The one-dimensional exponential model of H₄

Four electrons on a continuous line repel by w(r) = exp(−r/3), in atomic units. Fixed nuclei of charges 1, 1, 1 and 1 at x = −2.25, −0.75, 0.75 and 2.25 attract each with v(x) = −exp(−|x + 2.25|/3) − exp(−|x + 0.75|/3) − exp(−|x − 0.75|/3) − exp(−|x − 2.25|/3). E is the lowest singlet, and E′ the lowest triplet. Nuclear repulsion is not included.

Bounds, including those on v, orbital energies and Onsager's cost, are rounded outwards (lower ones down, upper ones up). Gaps and the percentage recovered come from the printed numbers.

Cutting the line at ±15 with Neumann conditions can only lower E, and v ≥ −0.032 outside. With one, two, three or four electrons out there, their repulsion dropped and the rest bounded as below, the energy is at least −5.003 − 0.032 = −5.035, −4.033 − 2 × 0.032 = −4.097, −2.340 − 3 × 0.032 = −2.436 or −4 × 0.032 = −0.128. So a lower bound for |x| < 15 holds on the whole line, up to −5.035.

At the nuclei, v(0.75) = −exp(−1) − exp(−0.5) − 1 − exp(−0.5) = −2.581 and v(2.25) = −exp(−1.5) − exp(−1) − exp(−0.5) − 1 = −2.198. Inside the cuts, orbitals 1 to 6 have energies of at least −2.340, −1.926, −1.508, −1.116, −0.793, −0.558. Dropping w gives E ≥ −2 × 2.340 − 2 × 1.926 = −8.532.

Onsager: w is positive definite, so the four electrons with countercharges 0.9, 0.8, 0.8 and 0.9 at −2.25, −0.75, 0.75 and 2.25 have energy ≥ 0, self-terms included. In place of their repulsion, v becomes −0.1 exp(−|x + 2.25|/3) − 0.2 exp(−|x + 0.75|/3) − 0.2 exp(−|x − 0.75|/3) − 0.1 exp(−|x − 2.25|/3), at a cost of ½(4 + 0.9² + 0.8² + 0.8² + 0.9²)w(0) + 2.08w(1.5) + 1.44w(3) + 0.81w(4.5) ≤ 5.423. The new levels inside the cuts give E ≥ −2 × 0.318 − 2 × 0.152 − 5.423 = −6.363, recovering 72% of w's effect (about 3.03).

A preliminary trial state gives E ≤ −5.5. Bazley's inequality w ≥ P[P(w + c)⁻¹P]⁻¹P − c holds for any projection P and shift c > 0. If P keeps the orbital products with energy under the cutoff −5.5 + 6c, all others stay at or above −5.5, and a finite matrix gives the bound. Projected singly, the pairs in the orbitals (1,1,2,2), even or odd under exchange, would trade means for harmonic means:
pair | number | ⟨w⟩ | 1/⟨1/(w + 0.02)⟩ − 0.02
(1,1) even | 1 | 0.691 | 0.629
(1,2) odd | 3 | 0.578 − 0.114 ≈ 0.464 | 0.414
(1,2) even | 1 | 0.578 + 0.114 ≈ 0.692 | 0.631
(2,2) even | 1 | 0.552 | 0.426
First order is about −8.532 + 0.691 + 3 × 0.464 + 0.692 + 0.552 ≈ −5.205. The cutoff −5.38 keeps 144 singlets and gives −5.510. The best trial state's main configurations in the first eight orbitals have these uncertified weights.
orbitals | energy | in that matrix's lowest state | in the best trial state
(1,1,2,2) | −2 × 2.340 − 2 × 1.926 = −8.532 | 0.6322 | 0.6287
(1,1,2,4) | −2 × 2.340 − 1.926 − 1.116 = −7.722 | 0.1811 | 0.1827
(1,2,2,3) | −2.340 − 2 × 1.926 − 1.508 = −7.700 | 0.1236 | 0.1235
(1,1,3,3) | −2 × 2.340 − 2 × 1.508 = −7.696 | 0.0244 | 0.0248
(1,2,3,4) | −2.340 − 1.926 − 1.508 − 1.116 = −6.890 | 0.0093 | 0.0095
(1,1,2,6) | −2 × 2.340 − 1.926 − 0.558 = −7.164 | 0.0084 | 0.0085
(1,1,4,4) | −2 × 2.340 − 2 × 1.116 = −6.912 | 0.0053 | 0.0053
all others | – | 0.0157 | 0.0170

Rayleigh–Ritz with walls at ±15 gives upper bounds, and gaps are relative to w's effect, 3.03.
c | cutoff | Neumann states | lower | upper | gap | time
0.02 | −5.38 | 144 | −5.5094 | −5.5023 | 0.23% | 0.16 s
0.15 | −4.6 | 366 | −5.5064 | −5.5028 | 0.12% | 0.31 s
0.3 | −3.7 | 915 | −5.5052 | −5.5030 | 0.073% | 1.1 s
So −5.5052 ≤ E ≤ −5.5030. The trial state has ⟨Σw⟩ ≈ 2.69 and largest natural occupations 1.984, 1.926, 0.073, 0.015, with 1.14, 0.86, 0.86 and 1.14 electrons nearest to x = −2.25, −0.75, 0.75 and 2.25.

The same method encloses the other state.
state | bound without w (inside the cuts) | main orbitals and weight | lower | upper | minus E
lowest triplet | −8.114 | (1,1,2,3), 60% | −5.3234 | −5.3216 | [0.1796, 0.1836]

Moving the four nuclei gives:
spacings | nuclear repulsion | that plus E | E′ − E
0.5, 0.5, 0.5 | 3w(0.5) + 2w(1) + w(1.5) = 4.5790 | [−1.9443, −1.9411] | [0.1846, 0.1920]
1, 1, 1 | 3w(1) + 2w(2) + w(3) = 3.5443 | [−2.5068, −2.5031] | [0.2108, 0.2178]
1.5, 1.5, 1.5 | 3w(1.5) + 2w(3) + w(4.5) = 2.77848 | [−2.7268, −2.7245] | [0.1796, 0.1836]
2, 2, 2 | 3w(2) + 2w(4) + w(6) = 2.2028 | [−2.7885, −2.7862] | [0.1299, 0.1348]
3, 3, 3 | 3w(3) + 2w(6) + w(9) = 1.4241 | [−2.7536, −2.7517] | [0.0556, 0.0592]
So along this path the total has a local minimum between (1.5, 1.5, 1.5) and (3, 3, 3).